Stability against breakup of t d d̄ p̄

Four point charges move in continuous three-dimensional space, with H = Σ pᵢ²/2mᵢ + Σᵢ<ⱼ qᵢqⱼ/rᵢⱼ and ħ = 1. Particles 1 to 4 are t, d, d̄, p̄, with charges +1, +1, −1, −1 and masses 26.58, 17.75, 17.75, 8.88 in muon masses, so that energies are in muonic hartree. Only Coulomb forces act, and nothing decays. E is the bottom of the spectrum, at zero total momentum. Labels such as 13 name groups of particles. Is there a bound state, and by how much?

All bounds are rounded outwards (lower ones down, upper ones up), with T and the required −V rounded up. Percentages come from the printed numbers and, except the first trial function's, are rounded down.

By the HVZ theorem the continuum starts at the lowest breakup into two fragments. A trial energy proves binding only against lower bounds on those. A fragment with no attraction counts as 0, and a pair with attraction −g/r and ν = 1/mᵢ + 1/mⱼ has −g²/(2ν). Triples are bounded below by a verified local energy (Barta) or by their pairs. Upper bounds come from Gaussians or from their own breakups. Rounded outwards:
13 (t d̄): g = 1, ν = 1/26.58 + 1/17.75, energy [−5.3214, −5.3213]
14 (t p̄): g = 1, ν = 1/26.58 + 1/8.88, energy [−3.3282, −3.3281]
23 (d d̄): g = 1, ν = 1/17.75 + 1/17.75, energy −4.4375
24 (d p̄): g = 1, ν = 1/17.75 + 1/8.88, energy [−2.9595, −2.9594]
123 (t d d̄): [−5.3613, −5.3255], at least 0.077% below its pair 13
124 (t d p̄): [−3.4070, −3.3846], at least 1.6% below its pair 14
134 (t d̄ p̄): [−5.3297, −5.3213], not shown to be below its pair 13
234 (d d̄ p̄): [−4.4444, −4.4375], not shown to be below its pair 23

The breakups are:
fragments | their charges | energy
13 + 24 | 0, 0 | [−8.2809, −8.2807]
14 + 23 | 0, 0 | [−7.7657, −7.7656]
123 + 4 | +1, −1 | [−5.3613, −5.3255]
134 + 2 | −1, +1 | [−5.3297, −5.3213]
234 + 1 | −1, +1 | [−4.4444, −4.4375]
124 + 3 | +1, −1 | [−3.4070, −3.3846]
12 + 34 | +2, −2 | 0
The lowest is 13 + 24.

A first trial function is exp(−Σ aᵢⱼrᵢⱼ²), with a₁₃ = 32, a₁₄ = 0.084, a₂₃ = 0.15, a₂₄ = 9.9 and the rest zero. Its kinetic energy is (3/2)Σaν ≈ (3/2)(32 × 0.09396 + 0.084 × 0.1502 + 0.15 × 0.1127 + 9.9 × 0.1690) ≈ 7.06. Each ⟨1/r⟩ is √(8/(πΩ)), where Ω is the pair's resistance in a network of conductances aᵢⱼ: Ω₁₂ = 4.299, Ω₁₃ = 0.03120, Ω₁₄ = 4.327, Ω₂₃ = 4.290, Ω₂₄ = 0.1005, Ω₃₄ = 4.319. The potential energy is 0.7696 − 9.034 − 0.7671 − 0.7704 − 5.034 + 0.7679 ≈ −14.07. The total, about −7.01, is 15% short of −8.2809.

Sums of such Gaussians, with every aᵢⱼ locally optimized as a random search adds terms, under a growing cap on their widths, give in ball arithmetic the upper bounds U. Margins are relative, and rounded down.
Gaussians | U | margin below −8.2809 | seconds
1 | −6.98 | −15.8% | 0.2
3 | −7.99 | −3.52% | 0.5
8 | −8.23 | −0.615% | 1.7
20 | −8.2872 | 0.0760% | 3.7
60 | −8.3633 | 0.995% | 7.6
200 | −8.3721 | 1.10% | 23
With one Gaussian, this search didn't improve on the function above.

U first passes −8.2809 with 20 Gaussians. The system is bound, by at least 0.0912. A separate splitting of H into triples gives E ≥ −9.377, so the binding energy is at most 1.10.

In the last trial state (⟨1/r⟩ is rounded so as to raise the energy, and ⟨r⟩ is uncertified):
pairs | qᵢqⱼ | ⟨1/r⟩ | ⟨r⟩ | ⟨r⟩ of the pair alone
12 | +1 | 3.2814 | 0.434 | –
13 | −1 | 9.1774 | 0.177 | 0.141
14 | −1 | 3.9054 | 0.431 | 0.225
23 | −1 | 4.6385 | 0.398 | 0.169
24 | −1 | 5.3913 | 0.278 | 0.253
34 | +1 | 3.0871 | 0.462 | –
Its potential energy is thus V ≤ −16.744, and its kinetic energy is found to be T ≤ 49.825/m₁ + 24.477/m₂ + 52.995/m₃ + 18.943/m₄. For other masses the same state, best dilated, gives E ≤ −V²/(4T). That proves binding if it's below each breakup whose fragments don't have opposite charges, since a 1/r tail binds any that do. For example:
change | T | E ≤ | those breakups ≥ | verdict
m₁ × 0.8 | 8.8411 | −7.927 | −7.797 (13 + 24) | bound
m₁ × 1.25 | 7.9975 | −8.764 | −8.745 (13 + 24) | bound
m₂ × 0.8 | 8.7172 | −8.040 | −8.054 (13 + 24) | undecided
m₂ × 1.25 | 8.0966 | −8.656 | −8.493 (13 + 24) | bound
m₃ × 0.8 | 9.1188 | −7.686 | −7.588 (13 + 24) | bound
m₃ × 1.25 | 7.7753 | −9.014 | −9.006 (13 + 24) | bound
m₄ × 0.8 | 8.9057 | −7.870 | −7.859 (13 + 24) | bound
m₄ × 1.25 | 7.9458 | −8.821 | −8.737 (13 + 24) | bound
At the original masses it's enough that −V ≥ 16.654 > √(4 × 8.3724 × 8.2809). The repulsions add up to at most 6.369 and can only raise thresholds, so they could all be 1.4% stronger.

Suppose that only one level of the trial state's symmetry lay below ρ = −8.2809, which isn't proved. With the state's variance of 3.08 and ρ − U ≥ 0.0912, Temple's inequality would give E ≥ −8.37219 − 3.08/0.0912 ≥ −42.2, no better than −9.377. A further calculation, which weights the residual by the inverse kinetic energy (Lehmann and Goerisch), would give −8.4719. Without the hypothesis, this shows only that some level lies between that value and ρ.